Certified correlations of the spin-(3/2, ½, ½) Heisenberg diamond chain with bonds between its nodes

Each cell n ∈ ℤ has spins aₙ, bₙ and cₙ of lengths 3/2, ½ and ½ (ħ = 1), and

H = Σₙ [aₙ·bₙ + aₙ·cₙ + bₙ·aₙ₊₁ + cₙ·aₙ₊₁ + bₙ·cₙ + 0.25 aₙ·aₙ₊₁].

Bound the mean of O = aₙ·bₙ, averaged over n, in every ground state, and then other correlations.

Bounds are rounded outwards (lower ones down, upper ones up). Widths come from the printed bounds.

The spectrum of O runs from −1.25 to 0.75. A matrix-product state of bond dimension χ = 48 has energy at most U = −3.1376 per cell. A ground state of H is a trial state for H + tΣₙO, so if that operator's energy is at least L(t), then t⟨O⟩ ≥ L(t) − U.

For t = 1, that operator is the sum of the translates of

K = 2 a₁·b₁ + a₁·c₁ + b₁·a₂ + c₁·a₂ + b₁·c₁ + 0.25 a₁·a₂.

The lowest sectors of K begin at −(37 + 2√85)/16 ≈ −3.465 for total spin 0, −3.958 for 1 and −(37 + 2√253)/16 ≈ −4.301 for 2. So ⟨O⟩ ≥ (−4.301 + 3.1376)/1 ≥ −1.164.

For t = −0.5, take

K = 0.5 a₁·b₁ + a₁·c₁ + b₁·a₂ + c₁·a₂ + b₁·c₁ + 0.25 a₁·a₂.

The lowest sectors of K begin at −(31 + 2√19)/16 ≈ −2.482 for total spin 0, −2.724 for 1 and −(31 + 2√43)/16 ≈ −2.7572 for 2. So ⟨O⟩ ≤ (−2.758 + 3.1376)/(−0.5) ≤ −0.759.

Averaged over translations, any state's density matrix on the consecutive sites a₁, b₁, c₁, a₂, b₂, c₂, a₃, b₃, c₃ (written a₁…c₃) has equal marginals on its first and last six spins. Minimizing the energy over all such matrices, at round values of t picked with hindsight from the optimization below, gives:

t | L(t) | ⟨O⟩
−0.5 | −2.745 | ≤ −0.785
−0.2 | −2.9645 | ≤ −0.865
−0.1 | −3.0537 | ≤ −0.839
0.1 | −3.2475 | ≥ −1.099
0.2 | −3.3502 | ≥ −1.063
0.5 | −3.674 | ≥ −1.073

With t optimized for each side, and shown rounded, the interval closes as follows. Each row rests on separate certificates, which are not printed. Widths are fractions of the operator's spectral range.

best cluster tried of each length, by L(0) | L(0) | best t (lower, upper) | ⟨O⟩ | width | time
a₁…a₂ | −3.188 | 0.796, −0.387 | −1.162 to −0.771 | 20% | 0.5 s
a₁…b₂ | −3.188 | 0.83, −0.388 | −1.156 to −0.771 | 19% | 0.1 s
a₁…c₂ | −3.188 | 0.833, −0.387 | −1.155 to −0.774 | 19% | 0.2 s
a₁…a₃ | −3.162 | 0.445, −0.277 | −1.101 to −0.823 | 14% | 0.4 s
a₁…b₃ | −3.156 | 0.36, −0.24 | −1.084 to −0.837 | 12% | 1 s
a₁…c₃ | −3.149 | 0.2633, −0.19 | −1.060 to −0.865 | 9.8% | 5 s

Without any U, a₁…c₃ allows −1.25 to 0.75; with U = −2.187 (χ = 1), −1.25 to 0.508; with U = −2.872 (χ = 2), −1.249 to −0.302; with U = −3.1317 (χ = 4), −1.080 to −0.838.

The same method bounds other means. The last two columns, from the density matrix that gives L(0) and from the trial state, are uncertified.

operator | spectral range | proved on a₁…c₃ | width | at L(0) | trial state
aₙ·bₙ | 2 | −1.060 to −0.865 | 9.8% | −0.970 | −0.961
bₙ·cₙ | 1 | 0.2432 to 0.25 | 0.68% | 0.2500 | 0.2500
aₙ·aₙ₊₁ | 6 | 1.770 to 2.044 | 4.6% | 1.933 | 1.826
cₙ·bₙ₊₁ | 1 | 0.164 to 0.221 | 5.7% | 0.198 | 0.183
aₙ·bₙ₊₁ | 2 | −0.657 to −0.388 | 13% | −0.548 | −0.446
cₙ·bₙ₊₂ | 1 | 0.065 to 0.221 | 16% | 0.198 | 0.110
aₙ·aₙ₊₂ | 6 | 1.156 to 2.044 | 15% | 1.933 | 1.359
aₙ·bₙ₊₂ | 2 | −1.060 to −0.142 | 46% | −0.970 | −0.357

These averages over n have consequences. The spins aₙ and bₙ are entangled for at least some n, as −0.865 < −0.75, the limit for separable states. The term bₙ·cₙ has a positive mean energy, at least 0.243. The term 0.25 aₙ·aₙ₊₁ has a positive mean energy, at least 0.442.